Seven quantum particles joined as a network of 17 bonds: bounds from springs

Seven distinguishable particles of mass 1 move in the two-dimensional continuum at zero total momentum. They are bonded along 12, 14, 15, 16, 17, 25, 26, 27, 34, 35, 36, 37, 45, 46, 47, 57, 67, and H = Σpᵢ²/2mᵢ + Σ_bonds v(r), with ħ = 1. Bound the ground-state energy E for v = ln r and v = r.

Bounds are rounded outwards (lower ones down, upper ones up), and the constants in their formulas in the safe direction. Percentages come from the printed numbers.

If the kinetic energy is at least Σap², with each p conjugate to its bond, then E is at least the sum of the lowest levels e(a) of ap² + v. The naive split divides each particle's 1/2m equally among its bonds. Any springs kr²/2 on the bonds give a split that wastes nothing: if their ground state has ⟨r²⟩ = D on a bond, then a = kD²/2 and p = Σₗ⟨rₗ·r⟩pₗ/⟨r²⟩ (optimized Hall–Post). In the tables D, a and e are rounded down in turn, and sums count each bond of a row. For k = 1 the normal modes' z = ω² solve (z − 5)²(z − 7)²(z² − 10z + 23) = 0, and are 3.59, 5, 5, 6.41, 7, 7, so Σω = ΣD ≈ 14.19.
bonds | naive a | D | a
12, 34 | 1/10 + 1/8 = 9/40 | 0.861573 | 0.371154
14 | 1/10 + 1/10 = 1/5 | 0.828719 | 0.343387
15, 16, 45, 46 | 1/10 + 1/10 = 1/5 | 0.826063 | 0.341190
17, 47 | 1/10 + 1/12 = 11/60 | 0.791438 | 0.313187
25, 26, 35, 36 | 1/8 + 1/10 = 9/40 | 0.873171 | 0.381213
27, 37 | 1/8 + 1/12 = 5/24 | 0.838547 | 0.351580
57, 67 | 1/10 + 1/12 = 11/60 | 0.790553 | 0.312487

For v = ln r, scaling gives e(a) ≥ 0.526508 + (ln a)/2. The best springs obey k ∝ 1/D, solved by iteration (0.06 s) and rounded.
bond | naive e | e at k = 1 | tuned k | D | a | e
12 (×2) | −0.2194 | 0.03093 | 0.89 | 0.90276 | 0.36266 | 0.01936
14 | −0.2783 | −0.00795 | 0.95 | 0.85157 | 0.34445 | −0.00640
15 (×4) | −0.2783 | −0.01115 | 0.94 | 0.85321 | 0.34214 | −0.00976
17 (×2) | −0.3218 | −0.05397 | 1 | 0.80576 | 0.32462 | −0.03605
25 (×4) | −0.2194 | 0.04430 | 0.88 | 0.91795 | 0.37075 | 0.03039
27 (×2) | −0.2578 | 0.00384 | 0.92 | 0.87181 | 0.34962 | 0.00105
57 (×2) | −0.3218 | −0.05509 | 1 | 0.80855 | 0.32687 | −0.03259
Summing over bonds gives E ≥ −4.5107 (naive), −0.02393 (k = 1) and −0.02034 (tuned k). Parabolas α + 1.54 kr²/2 that touch v lie above it, so envelope theory gives Σα + Σω ≤ −11.5651 + 13.6880 × √1.54, and E ≤ 5.4213. A Gaussian with variances sD has ⟨H⟩ ≤ 3.4220/s + 8.5 ln s − 0.25155, so E ≤ 0.5149 at s = 0.403. Write it as exp(−ρ²/4s). Any function of this hyperradius ρ sees at most −1.1407∇² + 17 ln ρ − 20.645 in 12 dimensions, the operator that reproduces those terms, so E ≤ 0.3999.
Thus −0.02034 ≤ E ≤ 0.3999. Relative to ⟨T⟩ = 8.5, the three splits fall short by 58%, 5.0% and 4.9%, and the envelope misses by 59%. Tuning the springs closes under 1% of the gap left at k = 1.

For v = r, scaling gives e(a) ≥ 1.73721 a^(1/3). The best springs obey k ∝ 1/√D, solved by iteration (0.06 s) and rounded.
bond | naive e | e at k = 1 | tuned k | D | a | e
12 (×2) | 1.056 | 1.24844 | 0.95 | 0.878139 | 0.366285 | 1.24296
14 | 1.015 | 1.21650 | 0.98 | 0.837355 | 0.343570 | 1.21672
15 (×4) | 1.015 | 1.21390 | 0.98 | 0.836106 | 0.342545 | 1.21550
17 (×2) | 0.986 | 1.17974 | 1 | 0.796886 | 0.317513 | 1.18514
25 (×4) | 1.056 | 1.25962 | 0.95 | 0.890670 | 0.376814 | 1.25476
27 (×2) | 1.029 | 1.22610 | 0.97 | 0.851417 | 0.351581 | 1.22610
57 (×2) | 0.986 | 1.17886 | 1 | 0.797305 | 0.317847 | 1.18556
Summing over bonds gives E ≥ 17.413 (naive), 20.77686 (k = 1) and 20.77728 (tuned k). Parabolas α + 1.16 kr²/2 that touch v lie above it, so envelope theory gives Σα + Σω ≤ 7.535 + 13.992 × √1.16, and E ≤ 22.605. A Gaussian with variances sD has ⟨H⟩ ≤ 3.4979/s + 19.600 √s, so E ≤ 20.855 at s = 0.503. Functions of its hyperradius see at most −1.1660∇² + 5.7771 ρ in 12 dimensions, so E ≤ 20.837.
Thus 20.77728 ≤ E ≤ 20.837. Relative to the best upper bound, the three splits fall short by 16%, 0.29% and 0.29%, and the envelope misses by 8.5%. Tuning the springs closes under 1% of the gap left at k = 1.